Extended Bose–Hubbard model on the hexagonal diamond lattice at fixed chemical potential: moment bootstrap

Each site of the infinite hexagonal diamond lattice (puckered honeycomb layers, joined by axial bonds) holds any number of bosons, n = b†b. A site has 3 layer bonds and 1 axial bond.
H = −Σ_layer (b_i†b_j + h.c.) − Σ_axial (b_i†b_j + h.c.) + Σ_layer n_i n_j + Σ_axial n_i n_j + 4 Σ n_i(n_i − 1) − 10 Σ n_i.
Bound e, the lowest energy per site over all particle numbers.

Bounds and proved ranges are rounded outwards (lower ends down, upper ends up). Gaps come from the rounded bounds.

For a first lower bound, dropping (b_i − b_j)†(b_i − b_j) ≥ 0 and n_i n_j ≥ 0 from every bond leaves 4n(n − 1) − 14n on each site. For n = 0, 1, 2, … this convex function starts 0, −14, −20, −18, −8, so e ≥ −20.

Trial states give the upper bounds −10.332 from a mean-field product with ⟨n⟩ = 1.37 and |⟨b⟩| = 1.05; −10.429 from a product of clusters of 4 sites.

The bootstrap works with the moments of a large periodic lattice's ground state, which stays a ground state when averaged over the space group, complex conjugation and the global phase. Let 1 be a neighbour of site 0 across a layer bond and 2 be a neighbour across an axial bond, and average over the choices. Then
e = −10⟨n⟩ + 4⟨b†²b²⟩ − 3⟨b₀†b₁⟩ − ⟨b₀†b₂⟩ + (3/2)⟨n₀n₁⟩ + ½⟨n₀n₂⟩.
Minimizing this under constraints that the ground state obeys gives a lower bound. For any operators O, the matrix ⟨O†O′⟩ is positive (positivity), and ⟨[H, O]⟩ = 0 (stationarity). As no O can lower the energy, the matrix G(O, O′) = ½⟨O†[H, O′] + O′†[H, O]⟩ is positive too (stability). For example,
G(b, b) = 10⟨n⟩ − 8⟨b†²b²⟩ + 3⟨b₀†b₁⟩ + ⟨b₀†b₂⟩ − 3⟨n₀n₁⟩ − ⟨n₀n₂⟩
G(b†, b†) = −10 + 10⟨n⟩ + 8⟨b†²b²⟩ − 3⟨b₀†b₁⟩ − ⟨b₀†b₂⟩ + 3⟨n₀n₁⟩ + ⟨n₀n₂⟩
G(n, n) = 3⟨b₀†b₁⟩ + ⟨b₀†b₂⟩
G(b², b²) = 12⟨b†²b²⟩ − 16⟨b†³b³⟩ + 6⟨b₀†²b₀b₁⟩ + 2⟨b₀†²b₀b₂⟩ − 6⟨b₀†²b₁†b₀²b₁⟩ − 2⟨b₀†²b₂†b₀²b₂⟩
G(b†b², b†b²) = 2⟨b†²b²⟩ − 14⟨b†³b³⟩ − 8⟨b†⁴b⁴⟩ + 6⟨b₀†²b₀b₁⟩ + 2⟨b₀†²b₀b₂⟩ − 3⟨b₀†²b₁†b₀²b₁⟩ − ⟨b₀†²b₂†b₀²b₂⟩ + 3⟨b₀†³b₀²b₁⟩ + ⟨b₀†³b₀²b₂⟩ − 3⟨b₀†³b₁†b₀³b₁⟩ − ⟨b₀†³b₂†b₀³b₂⟩
G(b†², b†²) = −24 + 64⟨n⟩ + 84⟨b†²b²⟩ + 16⟨b†³b³⟩ − 12⟨b₀†b₁⟩ − 4⟨b₀†b₂⟩ + 24⟨n₀n₁⟩ + 8⟨n₀n₂⟩ − 6⟨b₀†²b₀b₁⟩ − 2⟨b₀†²b₀b₂⟩ + 6⟨b₀†²b₁†b₀²b₁⟩ + 2⟨b₀†²b₂†b₀²b₂⟩
G(b, b†b²) = 2⟨b†²b²⟩ − 8⟨b†³b³⟩ + 3⟨b₀†²b₀b₁⟩ + ⟨b₀†²b₀b₂⟩ − 3⟨b₀†²b₁†b₀²b₁⟩ − ⟨b₀†²b₂†b₀²b₂⟩

The first rung is positivity for the operators 1, b₀², b₀³, and b, b† and n on site 0 and its 4 neighbours. Later rungs add stationarity and stability, which grow with the moments in use, and these groups of operators with their adjoints (not counting any that the first rung has):
hops (8 operators): b_i†b_j, n_j on bonds at site 0
far (24 operators): b within two steps
two-step (36 operators): b_i†b_k for two-step paths that contain site 0
cubics (42 operators): b_i, n_i b_i, n_i b_j, b_i†b_j² on the hops' bonds
pairs (17 operators): b_i², b_i b_j there
quartics (25 operators): b_i†²b_i², b_i†²b_i b_j, n_i n_j there
integers: ⟨O†(n₀ − m)(n₀ − m − 1)O′⟩ is positive, for m = 0…3 and O of degree 2 or less
Each dual certificate is checked in interval arithmetic. Its residual is controlled by a priori bounds ⟨b†ᵏbᵏ⟩ ≤ 2.8, 4.9, 6.7, 6.9, … for k = 1, 2, …, which follow from G(bᵏ, bᵏ) ≥ 0.

Each row keeps the earlier constraints. Where there was a choice, the first column shows the gap that each candidate would leave, and the best was taken. Gaps to −10.429 are relative to the size of the best trial state's hopping energy, which is 4.47.
gap if added | added | moments | largest matrix | e ≥ | gap | seconds (other candidates excluded)
– | first rung | 11 | 6 | −13.501 | 69% | 0.03
– | stationarity and stability | 34 | 6 | −13.501 | 69% | 0.03
hops 20%, far 69%, two-step 36%, cubics 36%, pairs 69%, quartics 58%, integers 58% | hops | 113 | 14 | −11.320 | 20% | 0.07
far 20%, two-step 15%, cubics 15%, pairs 16%, quartics 14%, integers 20% | quartics | 240 | 39 | −11.052 | 14% | 0.2
far 14%, two-step 11%, cubics 13%, pairs 14%, integers 14% | two-step | 342 | 75 | −10.917 | 11% | 0.4
far 11%, cubics 10%, pairs 11%, integers 11% | cubics | 733 | 75 | −10.877 | 10% | 2
far 8.8%, pairs 10%, integers 10% | far | 1130 | 75 | −10.823 | 8.8% | 4
pairs 8.8%, integers 8.7% | integers | 1141 | 75 | −10.820 | 8.7% | 4
– | pairs | 1141 | 75 | −10.820 | 8.7% | 4
The last rung has 87 stationarity equations. Its gap is 13% without stability, 11% without hops, 10% without cubics, 10% without two-step, 9.9% without far, 9.8% without quartics, 8.9% without stationarity, 8.8% without integers and still 8.7% without pairs.

Some optimal moments of the first and last rungs follow. They are uncertified, and quantities at an optimum use their unrounded values. Extremizing a moment on the last rung, with the energy held below the best trial state's, proves a range for it. A dash marks a first-rung moment that isn't in e, or a range that wasn't calculated.
moment | first rung | last rung | proved range
⟨n⟩ | 1.50 | 1.40 | 1.26 to 1.51
⟨b†²b²⟩ | 0.75 | 1.04 | 0.72 to 1.29
⟨b₀†b₁⟩ | 1.50 | 1.17 | 0.87 to 1.27
⟨b₀†b₂⟩ | 1.500 | 1.165 | –
⟨n₀n₁⟩ | 2.250 | 1.857 | –
⟨b†³b³⟩ | – | 0.331 | –
At the last optimum, G(b, b†b²)² ≤ G(b, b) G(b†b², b†b²) reads 0.688² ≤ 2.94 × 2.16. The density is strictly between 1 and 2, which excludes a Mott insulator of integer filling. In all, −10.820 ≤ e ≤ −10.429. Fitted to the last rung's moments, the operator A ≈ b₀ + 0.87n₀b₀ − 0.63 Σ_layer b_j − 0.63 Σ_axial b_j + 0.082n₀ Σ_layer b_j + 0.082n₀ Σ_axial b_j + 0.052 Σ_layer n_j b_j + 0.052 Σ_axial n_j b_j has ⟨A†A⟩ = 0.016 before rounding, against 1.4 for its first term alone, so its square is a nearly tight constraint.

With stationarity, stability, hops, quartics and two-step added, at other chemical potentials:
coefficient of Σ n | e ≥ | trial state's e | ⟨n⟩
−6 | −6.03 | −5.59 | 0.80 to 1.20
−8 | −8.30 | −7.84 | 0.98 to 1.37
−12 | −13.89 | −13.36 | 1.34 to 1.71
−14 | −17.20 | −16.63 | 1.51 to 1.88